A Delsarte–Yudin test of the axes through a regular simplex with 15 vertices as a ground state of −ln r on ℝP¹³

N = 15 undirected axes in ℝ¹⁴ act as classical particles. Two at an angle θ have the distance r = sin θ. The energy E sums −ln r over all 105 pairs, and E₀ is its minimum. The candidate is the axes through the vectors in ℝ¹⁵ with 1 entry 14 and 14 entries −1, normalized, in the hyperplane of zero sum.

Bounds are rounded outwards (lower ones down, upper ones up).

Each has squared length 210. Moving j of the positive entries, in C(1, j) C(14, j) ways, lowers the dot product by 225j, so the inner product of the unit vectors is 1 − (15/14)j. For axes these inner products are squared.

With t = cos²θ, a pair has f(t) = −½ ln(1 − t). The zonal polynomials of ℝP¹³ are P₁ = (14t − 1)/13, P₂ = (96t² − 32t + 1)/65, P₃ = (528t³ − 360t² + 54t − 1)/221, … Decimals are calculated from unrounded values, and then rounded.
t | partners n | f | P₁ | P₂ | P₃
1/196 | 14 | 0.00255755 | −1/14 | 31/2401 | −0.0033203
So E/N = ½ Σ n f = 0.0179029. The candidate's structure factors S_k = 1 + Σ n P_k are S₁ = 0, S₂ = 405/343, S₃ = 544875/571438, so it's a 1-design. Any configuration's S_k are sums of squares, and for h = Σ c_k P_k,
2E/N = 15c₀ − h(1) + Σ n (f − h) + Σ_(k≥1) c_k S_k.
A bound needs h ≤ f and c₁, c₂, … ≥ 0.

Equality needs h to touch f at the candidate's value of t, tangentially. That takes degree 1, which the design's strength covers. At t = 1/196, f = 0.00255755 and f′ = 0.502564, so the tangent is h = 0.0358909 + 0.466667 P₁. The slack f − h = (t − 1/196)² f⁽²⁾(ξ)/2 is nonnegative, like every derivative of f.

Hence E₀/N ≥ (15c₀ − h(1))/2 ≈ (15 × 0.0358909 − 0.502558)/2. Both slack sums vanish exactly on the candidate, so it is a ground state, and 0.017902 ≤ E₀/N ≤ 0.017903. Newton's products have no negative coefficient on P₁, P₂, …, so the proof works for every f with nonnegative derivatives: the candidate is universally optimal in Cohn and Kumar's sense.